Completing the square for He₂H₂⁵⁺ as a fork

Nucleus 1 (charge 2) is at (0,0,0); nuclei 2,3 (charge 1) are at height z = 1.44, 0.6 from the z axis, at azimuths 0° and 180°; nucleus 4 (charge 2) is at (0,0,−1.2). They are held fixed. An electron in ℝ³, at distances r₁, …, r₄ from them, has H = −½Δ − 2/r₁ − 1/r₂ − 1/r₃ − 2/r₄ in atomic units. We bound its ground energy E from below by an inequality that holds point by point.

Bounds are rounded outwards (lower ones down, upper ones up), and the proved floor on W also leaves a small margin. Gaps, and the percentages of them closed, come from the printed numbers.

For any real vector field F, ‖∇ψ + Fψ‖² ≥ 0 shows that E is at least the infimum of W = V + ½div F − ½|F|², V being H's potential. With unit vectors uᵢ pointing away from the nuclei, div uᵢ = 2/rᵢ. So F = 2u₁ + u₂ + u₃ + 2u₄ cancels V exactly, but reaches |F| = 6 far away and proves only E ≥ −18.

The point group C₂v makes the sites within {2,3} equivalent. The distances are
site | to 1 | to 2 | to 3 | to 4
1 | 0 | 1.56 | 1.56 | 1.2
2 | 1.56 | 0 | 1.2 | 2.71
4 | 1.2 | 2.71 | 2.71 | 0

Keep those cusps but let F = Σ fᵢuᵢ weaken with tᵢ = rᵢ/(rᵢ + 1.5). Then V + ½div F = Σ [(fᵢ − Zᵢ)/rᵢ + ½uᵢ·∇fᵢ], Zᵢ being the charges. Tuning the coefficients, and then searching among round ones nearby, gives
f₁ = 2 − t₁ + t₁² + 4t₁(t₂+t₃) + 4.5t₁t₄,
f₂ = 1 − 3t₂ − 3t₂² + t₂t₁ + t₂t₄,
f₄ = 2 − 5t₄ − 8.5t₄² + 5.5t₄t₁,
and the others by symmetry. Far away every t is 1, so Σ fᵢ = 14.5 + 2×(−3) + (−6) = 2.5 and W = −3.125. At some nearer points, in floating point, with W from the two rounded columns before it:
point | all tᵢ | all fᵢ | V + ½div F | ½F² | W
centroid | 0.22 0.44 0.44 0.52 | 3.11 −0.58 −0.58 −2.26 | −3.286 | 1.712 | −4.998
midway 2–3 | 0.49 0.29 0.29 0.64 | 4.28 0.22 0.22 −2.93 | −3.835 | 0.909 | −4.744
midway 1–4 | 0.29 0.59 0.59 0.29 | 3.50 −1.46 −1.46 0.33 | −4.098 | 0.074 | −4.172
midway 1–2 | 0.34 0.34 0.43 0.56 | 3.71 −0.07 −0.48 −2.47 | −3.704 | 1.146 | −4.850
midway 2–4 | 0.18 0.47 0.52 0.47 | 2.93 −0.79 −1.01 −1.82 | −3.059 | 2.277 | −5.336
At a nucleus W stays finite, but can depend on the direction of approach: −5.14 ± 0.31 at 1, −4.75 ± 0.42 at 2 and −4.80 ± 0.36 at 4. The lowest value that a search finds is −5.450, at the distances 1.3, 2.7, 2.8, 0.40 from the nuclei. Points prove nothing between them, so interval arithmetic covers space, up to symmetry, with about 100000 boxes, and proves W ≥ −5.46 in all of them and beyond. Hence E ≥ −5.46.

W is concave in the coefficients, so tuning them is a convex problem. The proved floors below come from unrounded coefficients, tuned with a penalty on their size and a margin far away to spare boxes; the last column is the optimum without those, on sample points and uncertified. If ten million boxes give no proof, the penalty is raised, and the table counts only the last try. Gaps are measured from the top of −5.104 ≤ E ≤ −5.090, which 15 Sturmian shells give in 6.4 s.
terms in fᵢ | coefficients | E ≥ | gap/(−E) | boxes | time | optimum
tᵢ | 3 | −8.12 | 60% | 5000 | 1.6 s | −8.09
up to tᵢ² | 6 | −6.26 | 23% | 20000 | 0.6 s | −6.23
up to tᵢ⁴ | 12 | −5.8 | 14% | 7000000 | 12 s | −5.77
up to tᵢ², tᵢtⱼ | 13 | −5.26 | 3.3% | 900000 | 4.0 s | −5.25
up to tᵢ³, tᵢtⱼ | 16 | −5.186 | 1.9% | 2000000 | 7.4 s | −5.184
up to tᵢ⁴, tᵢtⱼ, tᵢ²tⱼ, tᵢtⱼ² | 33 | −5.141 | 1.0% | 3000000 | 12 s | −5.121

From the optimum −6.23, two more powers of tᵢ close 40% of the gap, and the products tᵢtⱼ instead close 86%. Leaving out one product and its symmetric partners lowers the optimum −5.25 to −5.50 for t₁t₄ (1.2 apart), −5.35 for t₁t₂ (1.56 apart) and −5.33 for t₂t₄ (2.71 apart), but widens the fourth row's optimal gap by under a fifth for t₂t₃ (1.2 apart).